Three charges in a plane: bounding the mean inverse distance between particles 1 and 2 from both sides by a moment bootstrap

Particles 1, 2 and 3 move in the xy plane with masses 1, 4 and 0.5 and charges −1, −1 and 4, and their centre of mass is at rest. The distances of 1 and 2 from 3 are a and b, and from each other u. Throughout, ∇² stands for Σ∇ᵢ²/mᵢ and ∇f·∇g for Σ∇ᵢf·∇ᵢg/mᵢ, summed over the moving particles. E is the ground-state energy. In units with ħ = 1, in which the Coulomb energy of unit charges at unit distance is 1,
  H = −∇²/2 + V, with V = −4/a − 4/b + 1/u.
Take it as known from a trial state that E ≤ −23.869. The trial state's other means are not bounds, however. The task is to bound the mean inverse distance between particles 1 and 2 in the exact state, without a basis set.

The configurations are |a − b| ≤ u ≤ a + b. The cosines of the triangle's angles at 1, 2 and 3 are c₁ = (a² + u² − b²)/(2au), c₂ = (b² + u² − a²)/(2bu) and c = (a² + b² − u²)/(2ab). The lowest state is unique and has no nodes, so it is a function of a, b and u. With Δ = ∇²,
  |∇a|² = 3, |∇b|² = 9/4, |∇u|² = 5/4, ∇a·∇b = 2c, ∇a·∇u = c₁, ∇b·∇u = c₂/4, Δa = 3/a, Δb = 9/(4b), Δu = 5/(4u).
The quantity to bound is the mean of O = 1/u. In the trial state, which comes from a large variational calculation, this mean is about 4.5 (computed).

Let ψ be the lowest state, ⟨X⟩ the mean of X with weight |ψ|², and g = ∇ ln ψ. For any function f, ⟨f(H − E)⟩ = 0, which after integrating by parts reads
  ⟨f|g|²/2 + f(V − E) − Δf/4⟩ = 0.
For any vector field Y, integrating by parts gives
  ⟨Y·g + div Y/2⟩ = 0,
where div(h∇v) = ∇h·∇v + hΔv. Here Y and ∇f must stay bounded near the charges, have no jumps, and grow at most like a power, so that no boundary term is left. The bootstrap keeps a few of these identities, forgets that they come from a wave function, and allows any probability distribution of the configuration and of g that satisfies them. The bound is the most extreme mean of any allowed distribution. An identity that this distribution already satisfies can't improve it alone. One that it violates may not either, if other distributions tie with it. To prove a bound, add the identities with multipliers, so that f and Y become sums, and κ multiplies the virial theorem, ⟨|g|²/2 − V′/2⟩ = 0, where V′ is the derivative of V with respect to a dilation, which multiplies each term by its degree in length. Completing the square in g gives
  ⟨f(V − E) − κV′/2 − Δf/4 + div Y/2 − |Y|²/(2(f + κ))⟩ ≤ 0, provided that f ≥ 0 and f + κ ≥ 0.
As f ≥ 0, this stays true with E raised to −23.869. Call the function in these brackets U. Then if O + U ≥ C everywhere, ⟨O⟩ ≥ C, and if O − U ≤ C everywhere, ⟨O⟩ ≤ C. “Proved” means that this was verified rigorously for all configurations by Bernstein subdivision. Proved bounds are rounded outwards. Limits are for ε → 0⁺, and a vanishing probability can still add to a mean that is large there. The distributions are rounded, so they meet even the kept identities only to within about 3% of their terms.

Each round scans a list of 26 simple identities for single additions, taking each f with its matching Y. It also looks for groups, by adding all the identities up to some degree and, if they gain, dropping the least useful in turn. It sets aside additions that gain too little, are numerically doubtful, or would bring more than 8 new identities or 18 in all. Of the rest it keeps the one with the largest estimate of ln(old gap/new gap)/(n + 1), even if another has a better bound. Here n is the number of identities added, and the gap is to the trial state's mean of O. Any other additions shown are picked afterwards, and only if their bounds are worse and don't nearly tie. The tests on the distributions also come afterwards, and play no part in the choice.

First the lower bound. Start with (1), (2) and (3):
  (1) f = 1: ⟨|g|²⟩/2 − 4⟨1/a⟩ − 4⟨1/b⟩ + ⟨1/u⟩ − E = 0.
  (2) Y = ∇a: ⟨∇a·g⟩ + 3⟨1/a⟩/2 = 0.
  (3) Y = ∇b: ⟨∇b·g⟩ + 9⟨1/b⟩/8 = 0.
These alone give nothing beyond the range of O itself (computed).

Round 1. Some of the candidate identities:
  (4) f = u: ⟨u|g|²⟩/2 − 5⟨1/u⟩/16 + 1 − 4⟨u/a⟩ − 4⟨u/b⟩ − E⟨u⟩ = 0.
  (5) Y = u∇b: ⟨u∇b·g⟩ + 9⟨u/b⟩/8 + ⟨c₂⟩/8 = 0.
  (6) Y = b∇a: ⟨b∇a·g⟩ + 3⟨b/a⟩/2 + ⟨c⟩ = 0.
  (7) Y = b∇b: ⟨b∇b·g⟩ + 9/4 = 0.
  (8) f = a: ⟨a|g|²⟩/2 − 3⟨1/a⟩/4 − 4 − 4⟨a/b⟩ + ⟨a/u⟩ − E⟨a⟩ = 0.
  (9) Y = a∇b: ⟨a∇b·g⟩ + 9⟨a/b⟩/8 + ⟨c⟩ = 0.
  (10) f = ab: ⟨ab|g|²⟩/2 − 9⟨a/b⟩/16 − 3⟨b/a⟩/4 − 4⟨a⟩ + ⟨ab/u⟩ − 4⟨b⟩ − ⟨c⟩ − E⟨ab⟩ = 0.
  (11) Y = ab∇a: ⟨ab∇a·g⟩ + 3⟨b⟩ + ⟨ac⟩ = 0.
  (12) Y = ab∇b: ⟨ab∇b·g⟩ + 9⟨a⟩/4 + ⟨bc⟩ = 0.
  (13) The virial theorem, from ⟨[H, G]⟩ = 0 for the generator G of dilations: ⟨|g|²⟩/2 − 2⟨1/a⟩ − 2⟨1/b⟩ + ⟨1/u⟩/2 = 0.
  (14) Y = ∇u: ⟨∇u·g⟩ + 5⟨1/u⟩/8 = 0.
  (15) f = bu: ⟨bu|g|²⟩/2 − 5⟨b/u⟩/16 − 9⟨u/b⟩/16 − 4⟨bu/a⟩ + ⟨b⟩ − 4⟨u⟩ − ⟨c₂⟩/8 − E⟨bu⟩ = 0.
  (16) Y = bu∇a: ⟨bu∇a·g⟩ + 3⟨bu/a⟩/2 + ⟨bc₁⟩/2 + ⟨uc⟩ = 0.
  (17) Y = bu∇b: ⟨bu∇b·g⟩ + 9⟨u⟩/4 + ⟨bc₂⟩/8 = 0.
Adding identities to those kept so far would give (computed):
  (4), (5), (6), (7), (8) and (9): ⟨O⟩ ≥ 1.7
  (10), (11) and (12): no gain (meaning under about 1% of what is left to gain)
  (13): no gain
  (14): no gain
  (15), (16) and (17): no gain
Keep (4), (5), (6), (7), (8) and (9). Leaving one of them out would give, for example (computed):
  (4), (5), (6), (7) and (8) alone: ⟨O⟩ ≥ 1.2
  (4), (5), (6), (8) and (9) alone: ⟨O⟩ ≥ 0.5
With f = 0.02 + 0.1a + 0.15u and Y = (0.12 + 0.42b)∇a + (0.1 + 0.4a − 0.44b + 0.5u)∇b, ⟨O⟩ ≥ 1.6 is proved.
The allowed distribution with the smallest ⟨O⟩ is about this one (computed), which no wave function has:
  probability 0.33 at a = 0.08, b = 0.43, u = 0.51 (in line on opposite sides of 3), with g = −2.88∇a − 1.89∇b
  probability 0.26 at a = 0.25, b = 0.84, u = 0.67 (41° apart as seen from 3), with g = −3.25∇a − 1.14∇b
  probability 0.23 at a = 0.692, b = 0.106, u = 0.586 (in line on the same side of 3), with g = −0.93∇a − 3.52∇b
  probability 0.18 at a = 0.697, b = 0.117, u = 0.58 (in line on the same side of 3), with g = −0.96∇a − 3.49∇b
  probability 0.2ε² at a = 1/ε + ε, b = ε, u = 1/ε (particle 2 at 3, particle 1 far away, in line on the same side of 3), with g = −3.6∇b
  probability 0.055ε at a = 1/ε + 0.5, b = 1/ε + 0.5, u = 1 (both far away, in the same direction from 3), with g = −4.2∇a + 0.4∇b

Round 2. Some of the candidate identities, tested on this distribution with E = −23.869:
  (14) as above.
    Here the left side is −0.72 + 1.09 ≈ 0.37.
  (18) Y = u∇a: ⟨u∇a·g⟩ + 3⟨u/a⟩/2 + ⟨c₁⟩/2 = 0.
    Here the left side is −5.17 + 4.72 + 0.29 ≈ −0.16.
  (19) Y = u∇u: ⟨u∇u·g⟩ + 5/4 = 0.
    Here the left side is −0.30 + 1.25 ≈ 0.95.
  (20) Y = a∇a: ⟨a∇a·g⟩ + 3 = 0.
    Here the left side is −4.33 + 3.00 ≈ −1.33.
  (13) as above.
    Here the left side is 16.7 − 11.5 − 9.6 + 0.9 ≈ −3.5.
Adding identities to those kept so far would give (computed):
  (14), (18), (19) and (20): ⟨O⟩ ≥ 3.20
  (14): no gain
  (13): ⟨O⟩ ≥ 1.84
Keep (14), (18), (19) and (20). Leaving one of them out would give, for example (computed):
  (14), (18) and (20) alone: ⟨O⟩ ≥ 1.94
  (14), (18) and (19) alone: ⟨O⟩ ≥ 2.61
With f = 0.075 + 0.13a + 0.882u and Y = (0.3 − 0.8a + 1.09b + 1.3u)∇a + (0.3 + 1.4a − 1.1b + 2.2u)∇b + (3u − 0.67)∇u, ⟨O⟩ ≥ 3.08 is proved.
One more round was tried, but did not end in a better proved bound.

Now the upper bound. Start with (1), (2) and (3).
With f = 1 and Y = 2.67∇a + 3.56∇b, ⟨O⟩ ≤ 20.1 is proved.
The allowed distribution with the largest ⟨O⟩ is about this one (computed), which no wave function has:
  probability 1 at a = 0.5, b = 1, u = 0.5 (in line on the same side of 3), with g = −2.67∇a − 3.56∇b
  probability 18ε at a = 0.5 + ε, b = 0.5, u = ε (particles 1 and 2 together), with g = −2.67∇a − 3.56∇b
  probability 11ε at a = 0.5 + ε, b = ε, u = 0.5 (particle 2 at 3, in line on the same side of 3), with g = −2.67∇a − 3.56∇b
  probability 8.1ε at a = ε, b = 0.5 + ε, u = 0.5 (particle 1 at 3, in line on the same side of 3), with g = −2.67∇a − 3.56∇b

Round 1. Some of the candidate identities, tested on this distribution with E = −23.869:
  (14) as above.
    Here the left side is 1.8 + 12.5 ≈ 14.3.
  (13) as above.
    Here the left side is 44.0 − 20.2 − 24.0 + 10.0 ≈ 9.8.
  (21) f = b: ⟨b|g|²⟩/2 − 9⟨1/b⟩/16 − 4 − 4⟨b/a⟩ + ⟨b/u⟩ − E⟨b⟩ = 0.
    Here the left side is 44.0 − 6.8 − 4.0 − 24.2 + 11.0 + 23.9 ≈ 43.9.
  (6) as above.
    Here the left side is −15.1 + 9.1 + 1.0 ≈ −5.0.
  (7) as above.
    Here the left side is −13.4 + 2.3 ≈ −11.1.
  (4) as above.
    Here the left side is 22.0 − 6.3 + 1.0 − 20.2 − 24.0 + 11.9 ≈ −15.6.
  (18) as above.
    Here the left side is −7.57 + 7.58 − 0.50 ≈ −0.49.
  (5) as above.
    Here the left side is −6.68 + 6.75 + 0.13 ≈ 0.20.
  (8) as above.
    Here the left side is 22.0 − 7.6 − 4.0 − 24.0 + 10.0 + 11.9 ≈ 8.3.
  (20) as above.
    Here the left side is −7.57 + 3.00 ≈ −4.57.
  (9) as above.
    Here the left side is −6.68 + 6.75 + 1.00 ≈ 1.07.
Adding identities to those kept so far would give (computed):
  (14): ⟨O⟩ ≤ 10.6
  (13) and (14): ⟨O⟩ ≤ 8.0
  (6), (7) and (21): no gain
  (4), (5) and (18): no gain
  (13): ⟨O⟩ ≤ 17.0
  (8), (9) and (20): no gain
Keep (13) and (14). With f = 0.1, Y = 0.67∇a + 0.89∇b + 1.2∇u and κ = 0.3, ⟨O⟩ ≤ 8.1 is proved.

Round 2. Some of the candidate identities:
  (22) f = au: ⟨au|g|²⟩/2 − 5⟨a/u⟩/16 − 3⟨u/a⟩/4 + ⟨a⟩ − 4⟨au/b⟩ − 4⟨u⟩ − ⟨c₁⟩/2 − E⟨au⟩ = 0.
  (23) Y = au∇a: ⟨au∇a·g⟩ + 3⟨u⟩ + ⟨ac₁⟩/2 = 0.
  (24) Y = au∇b: ⟨au∇b·g⟩ + 9⟨au/b⟩/8 + ⟨ac₂⟩/8 + ⟨uc⟩ = 0.
Adding identities to those kept so far would give (computed):
  (4), (5) and (18): no gain
  (22), (23) and (24): no gain
  (4), (5), (6), (7), (8), (9) and (21): ⟨O⟩ ≤ 6.3
Keep (4), (5), (6), (7), (8), (9) and (21). Leaving one of them out would give, for example (computed):
  (4), (5), (6), (7), (8) and (21) alone: ⟨O⟩ ≤ 7.9
  (4), (5), (6), (7), (9) and (21) alone: ⟨O⟩ ≤ 7.9
With f = 0.42a + 0.51b − 0.42u, Y = (0.8 + 0.3b)∇a + (0.97 + 2a + 2b − 2u)∇b + 1.1∇u and κ = 0.4, ⟨O⟩ ≤ 6.39 is proved.
One more round was tried, but did not end in a better proved bound.

Together, 3.08 ≤ ⟨O⟩ ≤ 6.39.